A sum of squares for the cluster model in a field on a triangle

Each site has a spin ½ with Pauli matrices X, Y, Z, and a string is a product of these. Enclose the lowest eigenvalue E₀ of
  (a) H = −3X₁Z₂Z₃ − 3Z₁X₂Z₃ − 3Z₁Z₂X₃ − 2X₁ − 2X₂ − 2X₃
  (b) H = −2X₁Z₂Z₃ − 2Z₁X₂Z₃ − 2Z₁Z₂X₃ − X₁ − X₂ − X₃
  (c) H = −2X₁Z₂Z₃ − Z₁X₂Z₃ − Z₁Z₂X₃ − X₁ − X₂ − X₃

Bounds are rounded outwards (lower ones down, upper ones up). Unless stated otherwise, percentages come from the rounded numbers as printed.

(a) Giving each term its own lowest eigenvalue, E₀ ≥ −15. The aim is to write the energy as a constant plus squares A†A, whose means cannot be negative. H is unchanged by the site permutations (1 2 3) and (1 2). Average the ground state over the group that these generate, and write ≃ between operators that then have equal means. Then H ≃ −9Z₁Z₂X₃ − 6X₁. In A†A, two strings with real coefficients leave a cross term only if they commute, and a relative factor i reverses that. Take
  A₁ = Z₃ + 7Z₁ − 2iY₁ + 2iZ₁Y₂Z₃ − 3iZ₁Z₂Y₃ − 3Z₁X₃ − 6Z₂X₃ − X₂Z₃
    A₁†A₁ = 113 − 22Z₁Z₃ − 90Z₁Z₂X₃ − 2X₂ − 28X₁ − 42X₃ − 14Z₁X₂Z₃ + 12X₁X₃ − 12X₂X₃ + 40Z₁Z₂ − 18Z₂Z₃ ≃ 113 − 104Z₁Z₂X₃ − 72X₁
Let W = A₁†A₁, and compare it with the energy term by term:
operator | coefficient in W | in 12H
Z₁Z₂X₃ | −104 | −108
X₁ | −72 | −72
1 | 113 | 0
So 12H ≃ W − 113 − 4Z₁Z₂X₃. As ⟨W⟩ ≥ 0 and no string's mean exceeds 1 in size, E₀ ≥ (−113 − 4)/12 = −39/4 = −9.75.

For an upper bound, take the state (unnormalized, with Z = 1 on ↑):
  3|↑↑↑⟩ + 2|↑↑↓⟩ + 2|↑↓↑⟩ − 2|↑↓↓⟩ + 2|↓↑↑⟩ − 2|↓↑↓⟩ − 2|↓↓↑⟩ − 3|↓↓↓⟩ on sites 1, 2 and 3, with ⟨X₁⟩ = ⟨X₂⟩ = ⟨X₃⟩ = 4/21, ⟨X₁Z₂Z₃⟩ = ⟨Z₁X₂Z₃⟩ = ⟨Z₁Z₂X₃⟩ = 20/21
This gives ⟨H⟩ = −3·(20/21) − 3·(20/21) − 3·(20/21) − 2·(4/21) − 2·(4/21) − 2·(4/21) = −68/7 ≤ −9.7142.

Hence −9.75 ≤ E₀ ≤ −9.7142, a gap of 0.37% of the trial energy's depth below the spectrum's mean (at 0). Numerically (uncertified) E₀ ≈ −9.7178, so the lower bound has 90% of the slack.

(b) Term by term, E₀ ≥ −9. Average as before. Then H ≃ −6Z₁Z₂X₃ − 3X₁. Take
  A₁ = 3Z₂ + 7Z₃ − 2iY₃ − 2iZ₁Z₂Y₃ − 5X₁Z₂ − 5Z₁X₃ + X₁Z₃ − 2X₂Z₃
    A₁†A₁ = 121 + 12Z₂Z₃ − 16X₁ − 58Z₁Z₂X₃ − 64X₁Z₂Z₃ − 28X₃ − 28X₂ + 8Z₁Z₂ − 20Z₁Z₃ − 4X₁X₃ + 8X₂X₃ + 10Y₁Y₃ − 4X₁X₂ ≃ 121 − 72X₁ − 122Z₁Z₂X₃ + 10Y₁Y₂
Let W = A₁†A₁:
operator | in W | in 24H
Z₁Z₂X₃ | −122 | −144
X₁ | −72 | −72
Y₁Y₂ | 10 | 0
1 | 121 | 0
So 24H ≃ W − 121 − 22Z₁Z₂X₃ − 10Y₁Y₂. Thus E₀ ≥ (−121 − 22 − 10)/24 = −51/8 = −6.375.

For an upper bound, take the state:
  3|↑↑↑⟩ + 2|↑↑↓⟩ + 2|↑↓↑⟩ − 2|↑↓↓⟩ + 2|↓↑↑⟩ − 2|↓↑↓⟩ − 2|↓↓↑⟩ − 3|↓↓↓⟩ on sites 1, 2 and 3, with ⟨X₁⟩ = ⟨X₂⟩ = ⟨X₃⟩ = 4/21, ⟨X₁Z₂Z₃⟩ = ⟨Z₁X₂Z₃⟩ = ⟨Z₁Z₂X₃⟩ = 20/21
This gives ⟨H⟩ = −2·(20/21) − 2·(20/21) − 2·(20/21) − 4/21 − 4/21 − 4/21 = −44/7 ≤ −6.2857.

Hence −6.375 ≤ E₀ ≤ −6.2857, a gap of 1.4% of the trial energy's depth below the spectrum's mean (at 0). Numerically E₀ ≈ −6.2915, so the lower bound has 94% of the slack.

(c) Term by term, E₀ ≥ −7. H is unchanged by the site permutation (2 3). Average the ground state over the group that this generates, and write ≃ between operators that then have equal means. Then H ≃ −2X₁Z₂Z₃ − 2Z₁Z₂X₃ − X₁ − 2X₂. Take
  A₁ = 6Z₁ − 4iY₁ + 2iY₂ − iZ₁Y₂Z₃ − X₁Z₂ − 5Z₂X₃
    A₁†A₁ = 83 − 48X₁ − 60Z₁Z₂X₃ − 16Y₁Y₂ − 8Z₁Z₂ − 4Z₁Z₃ − 4X₁X₂ − 20X₂X₃ + 10X₁X₃ ≃ 83 − 48X₁ − 60Z₁Z₂X₃ − 16Y₁Y₂ − 12Z₁Z₂ + 6X₁X₂ − 20X₂X₃
  A₂ = 8Z₃ − 2iY₃ + iY₁Z₂Z₃ − iZ₁Y₂Z₃ − 2iZ₁Z₂Y₃ − 6X₁Z₂ − 4X₂Z₃
    A₂†A₂ = 126 − 32X₃ − 32Z₁Z₂X₃ − 96X₁Z₂Z₃ − 64X₂ + 20X₂X₃ − 2X₁X₂ − 4X₁X₃ + 12Z₁Z₃ − 8Y₁Y₂ + 24Y₁Y₃ ≃ 126 − 96X₂ − 32Z₁Z₂X₃ − 96X₁Z₂Z₃ + 20X₂X₃ − 6X₁X₂ + 12Z₁Z₂ + 16Y₁Y₂
Let W = A₁†A₁ + A₂†A₂:
operator | in W | in 48H
X₁Z₂Z₃ | −96 | −96
Z₁Z₂X₃ | −60 − 32 = −92 | −96
X₁ | −48 | −48
X₂ | −96 | −96
Y₁Y₂ | −16 + 16 = 0 | 0
Z₁Z₂ | −12 + 12 = 0 | 0
X₁X₂ | 6 − 6 = 0 | 0
X₂X₃ | −20 + 20 = 0 | 0
1 | 83 + 126 = 209 | 0
So 48H ≃ W − 209 − 4Z₁Z₂X₃. Thus E₀ ≥ (−209 − 4)/48 = −71/16 = −4.4375.

For an upper bound, take the state:
  7|↑↑↑⟩ + 4|↑↑↓⟩ + 4|↑↓↑⟩ − 5|↑↓↓⟩ + 5|↓↑↑⟩ − 4|↓↑↓⟩ − 4|↓↓↑⟩ − 7|↓↓↓⟩ on sites 1, 2 and 3, with ⟨X₁⟩ = 19/53, ⟨X₂⟩ = ⟨X₃⟩ = 8/53, ⟨X₁Z₂Z₃⟩ = 51/53, ⟨Z₁X₂Z₃⟩ = ⟨Z₁Z₂X₃⟩ = 48/53
This gives ⟨H⟩ = −2·(51/53) − 48/53 − 48/53 − 19/53 − 8/53 − 8/53 = −233/53 ≤ −4.3962.

Hence −4.4375 ≤ E₀ ≤ −4.3962, a gap of 0.94% of the trial energy's depth below the spectrum's mean (at 0). Numerically E₀ ≈ −4.3993, so the lower bound has 92% of the slack. Of the unrounded lower bound's slack in the ground state, in shares rounded to add up, the squares in turn hold 30%, 52%, and the leftover terms 18%.